A sum of squares for two coupled anharmonic coordinates

(a) A particle in two dimensions has H = −∇² + V with V = 4x⁴ + x²y²/4 + xy/2 + 4y² (ħ²/2m = 1). E₀ is its lowest energy. Enclose E₀ between a sum of squares and a Gaussian.
(b) As in (a), with V = 4x⁴ + x²y²/2 + xy/2 + 4y².
(c) As in (a), with V = 4x⁴ + x²y² + xy/2 + 4y².

Bounds are rounded outwards (lower ones down, upper ones up). Gaps and percentages come from the rounded numbers as printed.

(a) For any real vector field W, H = ΣAᵢ†Aᵢ + U with Aᵢ = ∂ᵢ + Wᵢ and U = V + div W − |W|². So E₀ ≥ min U.

W = (9x/5, 9y/5) has div W = 18/5 and |W|² = 81x²/25 + 81y²/25, so
  U = 4x⁴ + x²y²/4 − 81x²/25 + xy/2 + 19y²/25 + 18/5
    = 4(x² − 43/100)² + (1/4)(xy − 1/5)² + (1/5)(x + 3y/2)² + 31y²/100 + 3563/1250
and E₀ ≥ 3563/1250 > 2.85.

W = (3x/2, 15y/8) has div W = 27/8 and |W|² = 9x²/4 + 225y²/64, so
  U = 4x⁴ + x²y²/4 − 9x²/4 + xy/2 + 31y²/64 + 27/8
    = 4(x² − 5/16)² + x²y²/4 + (1/4)(x + y)² + 15y²/64 + 191/64
and E₀ ≥ 191/64 > 2.98.

W = (47x/30 + y/15, x/15 + 59y/30) has div W = 53/15 and |W|² = 2213x²/900 + 106xy/225 + 697y²/180, so
  U = 4x⁴ + x²y²/4 − 2213x²/900 + 13xy/450 + 23y²/180 + 53/15
    = 4(x² − 143/450)² + (1/4)(xy + 11/450)² + (1/12)(x + y/10)² + 457y²/3600 + 506939/162000
and E₀ ≥ 506939/162000 > 3.12.

Upper bound. Let ψ² be Gaussian with covariance C = [[α, κ], [κ, β]] and mean 0, so that its kinetic energy is tr C⁻¹/4. Here ⟨V⟩ = 12α² + αβ/4 + κ²/2 + κ/2 + 4β. With α = 1/4, β = 1/4 and κ = 0, E₀ ≤ (1 + 1) + (3/4 + 1/64 + 1) = 241/64 < 3.77.

So 3.12 ≤ E₀ ≤ 3.77, a gap of 18% of the zero-point energy (3.70). Numerically (uncertified) E₀ ≈ 3.696. On the same scale the lower bounds 2.85, 2.98 and 3.12 miss it by 23%, 19% and 16%, and the upper by 2.0%.

(b) W = (2x, 2y) has div W = 4 and |W|² = 4x² + 4y², so
  U = 4x⁴ + x²y²/2 − 4x² + xy/2 + 4
    = 4(x² − 1/2)² + (1/2)(xy + 1/2)² + 23/8
and E₀ ≥ 23/8 > 2.87.

W = (3x/2, 2y) has div W = 7/2 and |W|² = 9x²/4 + 4y², so
  U = 4x⁴ + x²y²/2 − 9x²/4 + xy/2 + 7/2
    = 4(x² − 9/32)² + (1/2)(xy + 1/2)² + 783/256
and E₀ ≥ 783/256 > 3.05.

W = (47x/30 + y/15, x/15 + 59y/30) has div W = 53/15 and |W|² = 2213x²/900 + 106xy/225 + 697y²/180, so
  U = 4x⁴ + x²y²/2 − 2213x²/900 + 13xy/450 + 23y²/180 + 53/15
    = 4(x² − 143/450)² + (1/2)(xy + 7/450)² + (1/12)(x + 2y/25)² + 2863y²/22500 + 422453/135000
and E₀ ≥ 422453/135000 > 3.12.

Upper bound. Here ⟨V⟩ = 12α² + αβ/2 + κ² + κ/2 + 4β. With α = 3/16, β = 1/4 and κ = −1/200, E₀ ≤ (1250/937 + 1875/1874) + (27/64 + 1877/80000 − 1/400 + 1) < 3.78.

So 3.12 ≤ E₀ ≤ 3.78, a gap of 18% of the zero-point energy (3.71). Numerically (uncertified) E₀ ≈ 3.710. On the same scale the lower bounds 2.87, 3.05 and 3.12 miss it by 23%, 18% and 16%, and the upper by 1.9%.

(c) W = (2x, 2y) has div W = 4 and |W|² = 4x² + 4y², so
  U = 4x⁴ + x²y² − 4x² + xy/2 + 4
    = 4(x² − 1/2)² + (xy + 1/4)² + 47/16
and E₀ ≥ 47/16 > 2.937.

W = (3x/2, 2y) has div W = 7/2 and |W|² = 9x²/4 + 4y², so
  U = 4x⁴ + x²y² − 9x²/4 + xy/2 + 7/2
    = 4(x² − 9/32)² + (xy + 1/4)² + 799/256
and E₀ ≥ 799/256 > 3.121.

Upper bound. Here ⟨V⟩ = 12α² + αβ + 2κ² + κ/2 + 4β. With α = 3/16, β = 1/4 and κ = −1/200, E₀ ≤ (1250/937 + 1875/1874) + (27/64 + 1877/40000 − 1/400 + 1) < 3.801.

So 3.121 ≤ E₀ ≤ 3.801, a gap of 18% of the zero-point energy (3.74). Numerically (uncertified) E₀ ≈ 3.7369. On the same scale the lower bounds 2.937 and 3.121 miss it by 21% and 16%, and the upper by 1.7%.